LiHe₃⁸⁺ as a puckered square: a lower bound from the local energy, built term by term

An electron moves around these fixed nuclei, with positions (x, y, z) in bohr:
  1: charge 3 at (0.57, 0, 0.19)
  2: charge 2 at (−0.34, 0.91, −0.41)
  3: charge 2 at (−0.34, −0.91, −0.41)
  4: charge 2 at (−1.25, 0, 0.19)
E is the ground-state energy. In atomic units, without the constant repulsion between the nuclei, H = −∇²/2 + V, where V is the sum over the nuclei of −(charge)/(distance from the nucleus). Write Δ for ∇².
A variational calculation with many Gaussians gives E ≈ −8.60 (computed). The task is to prove a lower bound without a basis set.

Terms that are alike share a coefficient, and are written as sums:
  Σ is over all the nuclei
  Σ_A is over nucleus 1
  Σ_B is over nuclei 2 and 3
  Σ_C is over nucleus 4
  Σ_K is over the pairs (1, 2) and (1, 3), 1.4 apart
  Σ_L is over the pairs (2, 4) and (3, 4), 1.4 apart
  Σ_M is over the pair (1, 4), 1.8 apart
  Σ_N is over the pair (2, 3), 1.8 apart
  Σ_T is over the triple (1, 2, 3)
Inside a sum, a, b and d are the electron's distances from the first, second and third nucleus. So |∇a| = 1 and Δa = 2/a, and c = ∇a·∇b is the cosine of the angle between the directions to the two nuclei. Also r² = x² + y² + z².

The local energy of φ = exp(−S) is
  W = Hφ/φ = V + ΔS/2 − |∇S|²/2.
For any state ψ, integration by parts gives ⟨ψ|H − W|ψ⟩ = ∫|∇ψ − ψ∇φ/φ|²/2 ≥ 0, so E ≥ inf W (Barta's inequality). Here S must be finite inside the region. It may have cusps, but no kink across a surface, which would add a delta function to W. W is concave in the coefficients of S, so optimizing them is a convex problem with one constraint for each configuration, and only a few constraints are active. Adding a multiple of f to S changes W at the rate Δf/2 − ∇S·∇f. It can raise the best bound by at most its coefficient times the sum of these rates, weighted by the active constraints' Lagrange multipliers. Limits are for ε → 0⁺. Where W diverges, the constraint is that its leading coefficient is not negative, and the rates are those of that coefficient. The rates use the printed coefficients. Multipliers and optimized values are only computed. The multipliers add up to 1, apart from those where W diverges, and negligible ones are left out. “Proved” means that W ≥ the bound was verified for all configurations by interval arithmetic on boxes, with 1/r as a coordinate far away, and with each pole bounded through its coefficient. Proved bounds are rounded down, and the gaps and their percentages come from the bounds and E as printed.

Start with S = α Σ_A(a) + β Σ_B(a) + γ Σ_C(a), a product of orbitals on all the nuclei. W's poles at the nuclei must not be negative, so α ≥ 3, β ≥ 2 and γ ≥ 2. But far away all the ∇a are parallel, so |∇S|² tends to at least 81, and the best bound is only −81/2. S needs each cusp only near its own nucleus.

Each new term comes from a scan of simple ones, with additive constants sized from the variational calculation. Every candidate in turn is added, with all the coefficients roughly optimized, and one is picked by how close its bound comes to the computed E, with a penalty for a long formula. The other candidates shown are sampled afterwards, favouring those that gain, but leaving out any that beat it or nearly tie. Pairs of the candidates shown are tried too, though some may be skipped. A pair is kept only if it looks clearly better than those tried that include the term picked and have no tiny coefficient. The search also tries dropping a term that it added earlier. These tries are reported only when they are adopted.

Round 1. About 330 candidates are tried for a term δf, including these:
  f = Σ_M(ab/(a + b)), Δf = Σ_M(2a/(b(a + b)) + 2b/(a(a + b)) + 2c/(a + b) − 2a(2 + c)/(a + b)² − 2b(2 + c)/(a + b)² + 4ab(1 + c)/(a + b)³).
  f = Σ_M((a − b)²/(a + b)²), Δf = Σ_M(4(a − b)/(a(a + b)²) − 4(a − b)/(b(a + b)²) + 4(1 − c)/(a + b)² − 4(a − b)²/(a(a + b)³) − 4(a − b)²/(b(a + b)³) + 12(1 + c)(a − b)²/(a + b)⁴).
  f = ln(5 Σ_A(exp(−1.5a)) + Σ_B(exp(−1.5a)) + Σ_C(exp(−1.5a))).
  f = Σ_B(ln(0.5 + a²)), Δf = Σ_B(6/(0.5 + a²) − 4a²/(0.5 + a²)²).
  f = ln(Σ(a)), for which, with m for the sum, ∇m = Σ((1)∇a), Δm = Σ(2/a) and Δf = Δm/m − |∇m|²/m².
With all the coefficients optimized again:
  f | best δ | bound
  Σ_M(ab/(a + b)) | 4.2 | −15.93
  Σ_M((a − b)²/(a + b)²) | −2.4 | −17.76
  ln(5 Σ_A(exp(−1.5a)) + Σ_B(exp(−1.5a)) + Σ_C(exp(−1.5a))) | −2.6 | −8.83
  Σ_B(ln(0.5 + a²)) | no gain (meaning under about 1% of what is left to gain)
  ln(Σ(a)) | 2.7 | −31.90
Keep ln(5 Σ_A(exp(−1.5a)) + Σ_B(exp(−1.5a)) + Σ_C(exp(−1.5a))), so that S = α Σ_A(a) + β Σ_B(a) + γ Σ_C(a) + δ ln(5 Σ_A(exp(−1.5a)) + Σ_B(exp(−1.5a)) + Σ_C(exp(−1.5a))).
With δ = −2.5, γ = 0.04, β = 0.08 and α = −0.42, E ≥ −8.85 is proved, which leaves a gap of 0.25 to the computed E.
At the optimum, the active constraints are:
  (1) (−0.19, 0, −0.24), 0.87 from nucleus 1: multiplier 0.61
  (2) (0.78, 0, 0.32), 0.25 from nucleus 1: multiplier 0.39

Round 2. About 320 candidates are tried for a term ηf, including these:
  f = ln(Σ_A(exp(−4a)) + 0.5 Σ_B(exp(−4a)) + Σ_C(exp(−4a))).
  f = Σ_L(ln(a + b)), Δf = Σ_L(2/(a(a + b)) + 2/(b(a + b)) − 2(1 + c)/(a + b)²).
  f = Σ_L((a − b)⁴), Δf = Σ_L(8(a − b)³/a − 8(a − b)³/b + 24(1 − c)(a − b)²).
  f = Σ_K(ln(a + b)), Δf = Σ_K(2/(a(a + b)) + 2/(b(a + b)) − 2(1 + c)/(a + b)²).
  f = Σ_M(ln(a + b)), Δf = Σ_M(2/(a(a + b)) + 2/(b(a + b)) − 2(1 + c)/(a + b)²).
  f = x/(0.2 + r²), Δf = 8r²x/(0.2 + r²)³ − 10x/(0.2 + r²)².
  f = x/(0.5 + r²), Δf = 8r²x/(0.5 + r²)³ − 10x/(0.5 + r²)².
With all the coefficients optimized again:
  f | rates at (1), (2) | weighted sum | best η | bound
  ln(Σ_A(exp(−4a)) + 0.5 Σ_B(exp(−4a)) + Σ_C(exp(−4a))) | 4.9, −2.3 | 2.1 | 0.034 | −8.776
  Σ_L(ln(a + b)) | 2.5, −2.9 | 0.39 | 0.090 | −8.820
  Σ_L((a − b)⁴) | 0.96, 0.97 | 0.96 | 0.0078 | −8.831
  Σ_K(ln(a + b)) | 0.62, −2.8 | −0.71 | −0.17 | −8.731
  Σ_M(ln(a + b)) | 0.525, −1.23 | −0.16 | −0.39 | −8.796
  x/(0.2 + r²) | 11, 0.40 | 6.9 | 0.012 | −8.798
  x/(0.5 + r²) | 4.0, −0.79 | 2.1 | 0.039 | −8.792
Keep Σ_K(ln(a + b)), so that S = α Σ_A(a) + β Σ_B(a) + γ Σ_C(a) + δ ln(5 Σ_A(exp(−1.5a)) + Σ_B(exp(−1.5a)) + Σ_C(exp(−1.5a))) + η Σ_K(ln(a + b)).
With η = −0.17, δ = −2.63, γ = 0.05, β = 0.166 and α = −0.48, E ≥ −8.733 is proved, which leaves a gap of 0.13.
At the optimum, the active constraints are:
  (1) (−0.09, 0, −0.21), 0.77 from nucleus 1: multiplier 0.59
  (2) (0.84, 0, 0.36), 0.32 from nucleus 1: multiplier 0.26
  (3) (−0.26, 1.44, −0.25), 0.56 from nucleus 2: multiplier 0.15
  (4) (0.57 + ε, 0, 0.19), on nucleus 1: εW → α − 1.41δ + 1.41η − 3 (to three digits), multiplier 0.57

Round 3. About 320 candidates are tried for a term ζf, including these:
  f = Σ_M(ln(a² + b²)), Δf = Σ_M(12/(a² + b²) − 4a²/(a² + b²)² − 4b²/(a² + b²)² − 8abc/(a² + b²)²).
  f = ln(Σ(exp(−2.5a))), for which, with m for the sum, ∇m = Σ((−2.5 exp(−2.5a))∇a), Δm = Σ((6.25 − 5/a) exp(−2.5a)) and Δf = Δm/m − |∇m|²/m².
  f = y²/(0.5 + r²)², Δf = 2/(0.5 + r²)² − 28y²/(0.5 + r²)³ + 24r²y²/(0.5 + r²)⁴.
  f = Σ_T(ln(a + b + d)).
  f = Σ_N(ln(a² + b²)), Δf = Σ_N(12/(a² + b²) − 4a²/(a² + b²)² − 4b²/(a² + b²)² − 8abc/(a² + b²)²).
With all the coefficients optimized again:
  f | rates at (1), (2), (3), (4) | weighted sum | best ζ | bound
  Σ_M(ln(a² + b²)) | 2.3, −2.6, −2.5, 0 | 0.31 | 0.031 | −8.726
  ln(Σ(exp(−2.5a))) | 0.910, 1.20, 3.78, −2.34 | 0.082 | no gain
  y²/(0.5 + r²)² | 3.3, 0.56, 0.36, 0 | 2.1 | 0.010 | −8.711
  Σ_T(ln(a + b + d)) | 1.04, −1.60, −1.55, 0.352 | 0.17 | 0.28 | −8.695
  Σ_N(ln(a² + b²)) | 4.1, −2.9, −2.7, 0 | 1.3 | 0.049 | −8.682
Keep Σ_N(ln(a² + b²)), so that S = α Σ_A(a) + β Σ_B(a) + γ Σ_C(a) + δ ln(5 Σ_A(exp(−1.5a)) + Σ_B(exp(−1.5a)) + Σ_C(exp(−1.5a))) + η Σ_K(ln(a + b)) + ζ Σ_N(ln(a² + b²)).
With ζ = 0.05, η = −0.16, δ = −2.6, γ = 0.045, β = 0.118 and α = −0.45, E ≥ −8.687 is proved, which leaves a gap of 0.087.
At the optimum, the active constraints are:
  (1) (0.27, 0.32, 0.02), 0.47 from nucleus 1: multiplier 0.34
  (2) (−0.22, 1.27, −0.21), 0.43 from nucleus 2: multiplier 0.21
  (3) (0.22, 0.35, 0.55), 0.61 from nucleus 1: multiplier 0.18
  (4) (0.74, 0, 0.22), 0.17 from nucleus 1: multiplier 0.17
  (5) (0.04, 0, −0.15), 0.63 from nucleus 1: multiplier 0.1
  (6) (0.57 + ε, 0, 0.19), on nucleus 1: εW → α − 1.41δ + 1.41η − 3 (to three digits), multiplier 0.18

Round 4. About 320 candidates are tried for a term κf, including these:
  f = Σ_L(b/(0.1 + a)), Δf = Σ_L(2/(b(0.1 + a)) − 2b/(a(0.1 + a)²) − 2c/(0.1 + a)² + 2b/(0.1 + a)³).
  f = ln(Σ(1/(1 + a²))), for which, with m for the sum, ∇m = Σ((−2a/(1 + a²)²)∇a), Δm = Σ(8a²/(1 + a²)³ − 6/(1 + a²)²) and Δf = Δm/m − |∇m|²/m².
  f = x²y²/(0.5 + r²)², Δf = 2x²/(0.5 + r²)² + 2y²/(0.5 + r²)² − 44x²y²/(0.5 + r²)³ + 24r²x²y²/(0.5 + r²)⁴.
  f = ln(Σ_A(exp(−2.5a)) + 0.03 Σ_B(exp(−2.5a)) + Σ_C(exp(−2.5a))).
With all the coefficients optimized again:
  f | rates at (1), (2), (3), (4), (5), (6) | weighted sum | best κ | bound
  Σ_L(b/(0.1 + a)) | −1.3, 8.6, 1.9, −0.21, 0.90, 0 | 1.8 | 0.0014 | −8.679
  ln(Σ(1/(1 + a²))) | −0.83, 0.71, 0.55, 0.015, −0.73, 0 | −0.10 | no gain
  x²y²/(0.5 + r²)² | −0.091, 0.30, 0.12, 0.46, 0.0058, 0 | 0.13 | no gain
  ln(Σ_A(exp(−2.5a)) + 0.03 Σ_B(exp(−2.5a)) + Σ_C(exp(−2.5a))) | 0.67, 4.4, 3.1, −5.9, 1.2, −2.5 | 0.38 | 0.072 | −8.665
Keep ln(Σ_A(exp(−2.5a)) + 0.03 Σ_B(exp(−2.5a)) + Σ_C(exp(−2.5a))), so that S = α Σ_A(a) + β Σ_B(a) + γ Σ_C(a) + δ ln(5 Σ_A(exp(−1.5a)) + Σ_B(exp(−1.5a)) + Σ_C(exp(−1.5a))) + η Σ_K(ln(a + b)) + ζ Σ_N(ln(a² + b²)) + κ ln(Σ_A(exp(−2.5a)) + 0.03 Σ_B(exp(−2.5a)) + Σ_C(exp(−2.5a))).
With κ = 0.07, ζ = 0.044, η = −0.164, δ = −2.61, γ = 0.045, β = 0.123 and α = −0.287, E ≥ −8.666 is proved, which leaves a gap of 0.066.

So far, S = −0.287 Σ_A(a) + 0.123 Σ_B(a) + 0.045 Σ_C(a) − 2.61 ln(5 Σ_A(exp(−1.5a)) + Σ_B(exp(−1.5a)) + Σ_C(exp(−1.5a))) − 0.164 Σ_K(ln(a + b)) + 0.044 Σ_N(ln(a² + b²)) + 0.07 ln(Σ_A(exp(−2.5a)) + 0.03 Σ_B(exp(−2.5a)) + Σ_C(exp(−2.5a)))
gives E ≥ −8.666. The gap is 0.77% of the binding energy, −E.

The search went further. Those steps are left out, as each gained little or was not proved, but they did lead to a better bound. The best one proved is E ≥ −8.661, which leaves a gap of 0.061, and comes from
  S = −0.382 Σ_A(a) + 0.118 Σ_B(a) + 0.044 Σ_C(a) − 2.7 ln(5 Σ_A(exp(−1.5a)) + Σ_B(exp(−1.5a)) + Σ_C(exp(−1.5a))) − 0.168 Σ_K(ln(a + b)) + 0.05 Σ_N(ln(a² + b²)) + 0.07 ln(Σ_A(exp(−2.5a)) + 0.03 Σ_B(exp(−2.5a)) + Σ_C(exp(−2.5a))) + 0.007 ln(0.2 Σ_A(exp(−4a)) + Σ_B(exp(−4a)) + Σ_C(exp(−4a))).